Band bottom of a rhombohedral array of quantum dots with space group R3̄m

A particle in the infinite continuum has H = −∇²/(4π²) + V. The cell is spanned by two unit vectors 120° apart and a perpendicular one of length 2, with extra translations (2/3, 1/3, 1/3) and (1/3, 2/3, 2/3). With centres in fractional coordinates, V = −0.8 in balls of radius 0.18 centred at (0, 0, 0.35) and (0, 0, 0.65); and V = 0 elsewhere. Bound its least energy E₀.

Bounds are rounded outwards (lower ones down, upper ones up), and each term in a sum's upper bound is rounded up. Percentage widths come from the printed numbers.

The balls fill f = 6×(4π/3)×0.18³/(2×√3/2) ≈ 0.0846246 of the cell. So ⟨V⟩ ≈ −0.0676997, its variance is σ² ≈ 0.04958, and −0.8 ≤ E₀ ≤ −0.0676. Wave vectors are listed in the reciprocal basis, so exp(2πi G·r) is periodic for integers G = (h, j, l) with j + l − h divisible by 3, and |G|² = (4/3)[h² + hj + j² + 0.1875l²]. The ground state is periodic, and every wave but the constant has kinetic energy t = |G|² ≥ 19/12. Temple's bound is ⟨V⟩ − σ²/(19/12 − 0.8 − ⟨V⟩) ≥ −0.1260. Capping all those t at 19/12 lowers H to 19/12 + V minus 19/12 times the projector on the constant. So E is a lower bound if 19/12 + V − E is positive, with harmonic mean at least 19/12. At E = −0.1189 that mean is 1/(0.0846246/(19/12 − 0.6811) + 0.9153754/(19/12 + 0.1189)) ≈ 1.58342.

The Fourier coefficients are V(G) = V f F S, where F = 3(sin x − x cos x)/x³ at x = 2π|G| × radius, and S is the mean of exp(−2πi G·r) over the centres. Let w sum |V(G)|² over a set of equivalent G, so that by Parseval the w total σ². Off the constant, H ≥ t − 0.8, so by the Schur complement any E below 47/60 with Σ w/(t − 0.8 − E) ≤ ⟨V⟩ − E is a lower bound. Try E = −0.0864, with F and w calculated from unrounded values:

G | count | t | x | F | S | w | w/(t − 0.7136) ≤
(1, 0, 1) | 6 | 19/12 | 1.42 | 0.812 | −0.588 | 0.006258 | 0.00720
(0, 0, 3) | 2 | 2.25 | 1.70 | 0.740 | 0.951 | 0.004543 | 0.00296
(0, 1, 2) | 6 | 7/3 | 1.73 | 0.732 | −0.309 | 0.001406 | 0.00087
(1, 1, 0) | 6 | 4 | 2.26 | 0.573 | 1 | 0.009044 | 0.00276
(1, 0, 4) | 6 | 16/3 | 2.61 | 0.465 | −0.809 | 0.003885 | 0.00085
(0, 2, 1) | 6 | 67/12 | 2.67 | 0.446 | −0.588 | 0.00189 | 0.00039
(1, 1, 3) | 12 | 6.25 | 2.83 | 0.398 | 0.951 | 0.007877 | 0.00143
(2, 0, 2) | 6 | 19/3 | 2.85 | 0.392 | −0.309 | 0.000404 | 0.00008

The remaining 0.01427, or 29% of σ², has t ≥ 91/12 and adds at most 0.00208. The total, 0.01862, is under ⟨V⟩ − E ≥ 0.01870, so E₀ ≥ −0.0864, which beats −0.1189.

In real space, cut out a ball of radius 0.29 around each dot, with a free (Neumann) wall, which can only lower the energy. These don't overlap, and H ≥ 0 between them. At E = −0.2071 the radial solution sin(qr)/r has q ≈ 4.838, no node, and u′/u ≈ −1.481 at r = 0.18. The outer solution, with decay rate 2.859 and no slope at the wall, has the lower value −1.482 there. Joined, they make a positive u with Hu ≥ Eu, so E₀ ≥ −0.2071, which is no better than −0.0864.

Now keep all waves below t = Λ, and write [g] for a function's matrix in them. Schur's bound subtracts ([V²] − [V]²)/(Λ − 0.8 − E) from [V]. Capping the kinetic energy at Λ replaces [V] by [1/(Λ + V − E)]⁻¹ − Λ + E, since a positive g is at least [1/g]⁻¹. Either way, E is a lower bound if t plus that matrix has no eigenvalue below E.

waves | Λ | Ritz (upper) | Schur | capped | width/(⟨V⟩ − E₀) | time
1 | 19/12 | −0.067 | −0.123 | −0.119 | 378% | 4 ms
15 | 4 | −0.074 | −0.089 | −0.088 | 102% | 6 ms
51 | 91/12 | −0.0807 | −0.0836 | −0.0834 | 20% | 11 ms
155 | 16 | −0.08124 | −0.08218 | −0.08217 | 6.8% | 53 ms
391 | 30.25 | −0.08137 | −0.08176 | −0.08175 | 2.8% | 0.3 s
999 | 667/12 | −0.08146 | −0.08162 | −0.08162 | 1.2% | 3.1 s

So −0.08162 ≤ E₀ ≤ −0.08146. The table's percentages take ⟨V⟩ − E₀ as 0.0137603. From 155 waves on, the width falls about as Λ^−1.4. The Ritz state has kinetic energy 0.016, and 12% of its weight in the balls, which fill 8.5%.

Second-order perturbation theory has Σw/t ≈ 0.00395 + 0.00202 + 0.00060 + 0.00226 + 0.00073 + 0.00034 + 0.00126 + 0.00006, plus at most 0.00189. Its energy, in [−0.0809, −0.0789], is provably too high.

At other strengths:

V scaled by | ⟨V⟩ | capped, one wave | E₀ from 391 waves
−1 | 0.0677 | 0.0458 | [0.05744, 0.05767]
0.25 | −0.0169 | −0.0192 | [−0.01770, −0.01768]
1 | −0.0677 | −0.1189 | [−0.08175, −0.08137]
4 | −0.2708 | −1.8487 | [−0.654, −0.640]